Consistent marginals for the spin-½ XXZ bond-alternating chain with a field along x

Each cell n ∈ ℤ has spins aₙ and bₙ of length ½ (ħ = 1), and

H = Σₙ [aˣₙbˣₙ + aʸₙbʸₙ + 0.5 aᶻₙbᶻₙ + 1.5 (bˣₙaˣₙ₊₁ + bʸₙaʸₙ₊₁) + 0.75 bᶻₙaᶻₙ₊₁ − 1.5 (aˣₙ + bˣₙ)].

Bound the ground-state energy per cell, e, by requiring a cluster's density matrix to look translation invariant.

Gaps and percentages come from the printed, rounded numbers, unless stated otherwise.

On the consecutive sites b₁, a₂, b₂, a₃ (written b₁…a₃), sharing each term equally among its copies gives

K = aˣ₂bˣ₂ + aʸ₂bʸ₂ + (1/2) aᶻ₂bᶻ₂ + (3/4) (bˣ₁aˣ₂ + bʸ₁aʸ₂ + bˣ₂aˣ₃ + bʸ₂aʸ₃) + (3/8) (bᶻ₁aᶻ₂ + bᶻ₂aᶻ₃) − (3/4) (aˣ₂ + aˣ₃ + bˣ₁ + bˣ₂),

whose translates add up to H. The lowest of the 16 levels of K is −1.4651. So e ≥ −1.466 (bounds are verified and rounded outwards). Averaged over translations, the true state has the same reduced density matrix (marginal) on b₁a₂ and b₂a₃, and minimizing ⟨K⟩ under that condition raises the bound to −1.243. To see what matters, each row below requires one more operator to have the same mean on all its copies in the cluster. Each was picked for its gain and simplicity, from up to 13 tried at that step.

operator | copies' means in the previous optimal density matrix | e ≥ | part of the full gain so far
aˣₙ | 0.04, 0.46 | −1.382 | 38%
bˣₙ | 0.48, −0.09 | −1.243 | 100%

The multipliers of these conditions add terms that cancel between translates. Rounded, they give the certificate

K′ = aˣ₂bˣ₂ + aʸ₂bʸ₂ + 0.5 aᶻ₂bᶻ₂ + 0.75 (bˣ₁aˣ₂ + bʸ₁aʸ₂) + 0.75 (bˣ₂aˣ₃ + bʸ₂aʸ₃) + 0.375 bᶻ₁aᶻ₂ + 0.375 bᶻ₂aᶻ₃ − 1.1 aˣ₂ − 0.4 aˣ₃ − 0.4 bˣ₁ − 1.1 bˣ₂.

The lowest of the 16 levels of K′ is −1.2460. So e ≥ −1.246. The last row's −1.243 uses the multipliers before rounding, in a separate certificate.

On a₁…a₃, equal shares give −1.2896, and equal marginals on a₁b₁a₂ and a₂b₂a₃ give −1.2246.

operator | copies' means in the previous optimal density matrix | e ≥ | part of the full gain so far | lost if only this row is dropped (from unrounded values)
aˣₙ | 0.40, 0.02, −0.14 | −1.2442 | 70% | 93%
aᶻₙbᶻₙ | −0.151, −0.092 | −1.23541 | 83% | 5%
bᶻₙaᶻₙ₊₁ | −0.116, −0.161 | −1.2297 | 92% | 4%
aʸₙbʸₙ | −0.167, −0.143 | −1.2273 | 96% | 6%
bʸₙaʸₙ₊₁ | −0.157, −0.179 | −1.2249 | 99.5% | 4%

Rounded, the multipliers of these conditions give

K″ = 0.5 (aˣ₁bˣ₁ + aʸ₁bʸ₁) + 0.5 (aˣ₂bˣ₂ + aʸ₂bʸ₂) + 0.06 aᶻ₁bᶻ₁ + 0.44 aᶻ₂bᶻ₂ + 0.75 (bˣ₁aˣ₂ + bʸ₁aʸ₂) + 0.75 (bˣ₂aˣ₃ + bʸ₂aʸ₃) + 0.54 bᶻ₁aᶻ₂ + 0.21 bᶻ₂aᶻ₃ − 0.22 aˣ₁ − 0.86 aˣ₂ − 0.42 aˣ₃ − 0.75 bˣ₁ − 0.75 bˣ₂ − 0.26 aʸ₁bʸ₁ + 0.26 aʸ₂bʸ₂ + 0.22 bʸ₁aʸ₂ − 0.22 bʸ₂aʸ₃.

The lowest of the 32 levels of K″ is −1.22562. So e ≥ −1.2257. The last row's −1.2249 uses the multipliers before rounding, and the full −1.2246 uses all the conditions, in separate certificates.

Matrix-product states of bond dimension χ give e ≤ −1.170 (χ = 2), −1.191 (χ = 4) and −1.194 (χ = 8 to 32). The best product state found has −1.075, so the correlation energy is about 0.119. The table's three lower bounds impose no condition, equal means for the terms of H, and equal marginals. The gap from the third to −1.194 is given relative to the correlation energy.

best cluster tried of each length | states | no condition | terms of H | marginals | gap | time
a₁b₁a₂ | 8 | −1.410 | −1.362 | −1.362 | 141% | 0.4 s
b₁…a₃ | 16 | −1.466 | −1.243 | −1.243 | 41% | 0.02 s
a₁…a₃ | 32 | −1.2896 | −1.225 | −1.2246 | 26% | 0.02 s
a₁…b₃ | 64 | −1.504 | −1.2247 | −1.2242 | 25% | 0.06 s
a₁…a₄ | 128 | −1.302 | −1.214 | −1.211 | 14% | 0.4 s
b₁…a₅ | 256 | −1.261 | −1.207 | −1.206 | 10% | 6 s

Hence −1.206 ≤ e ≤ −1.194. The lower bound comes from the marginals on b₁…a₅, by a separate certificate that is not printed. On b₁…a₅, operators outside H close 8% of the gap left at −1.207.

uncertified mean | optimum on 4 spins | on 8 | trial state
aˣₙbˣₙ + aʸₙbʸₙ | −0.199 | −0.196 | −0.185
aᶻₙbᶻₙ | −0.115 | −0.099 | −0.088
bˣₙaˣₙ₊₁ + bʸₙaʸₙ₊₁ | −0.201 | −0.222 | −0.215
bᶻₙaᶻₙ₊₁ | −0.115 | −0.119 | −0.114
aˣₙ | 0.199 | 0.179 | 0.186
bˣₙ | 0.199 | 0.179 | 0.186

The optimum has entropy 0.71 bits on b₁…a₃ but 1.13 on b₁a₂, a drop that no translation-invariant state can have. On b₁…a₅ the drop is 0.37 bits.

With coefficient g on O = aˣₙ + bˣₙ, equal marginals within a₁…a₄ and freshly optimized trial states with χ ≤ 16 give:

g | e ≥ | e ≤ | product state | gap | ⟨O⟩ at the optimum | in the trial state
−0.375 | −1.0162 | −1.0093 | −0.6531 | 1.9% | 0.004 | 0.003
−0.75 | −1.033 | −1.017 | −0.737 | 5.7% | 0.150 | 0.100
−1.5 | −1.211 | −1.194 | −1.075 | 14% | 0.379 | 0.372
−2.25 | −1.64407 | −1.64345 | −1.63750 | 10% | 0.972 | 0.976
−3 | −2.386054 | −2.386040 | −2.375000 | 0.13% | 0.995 | 0.995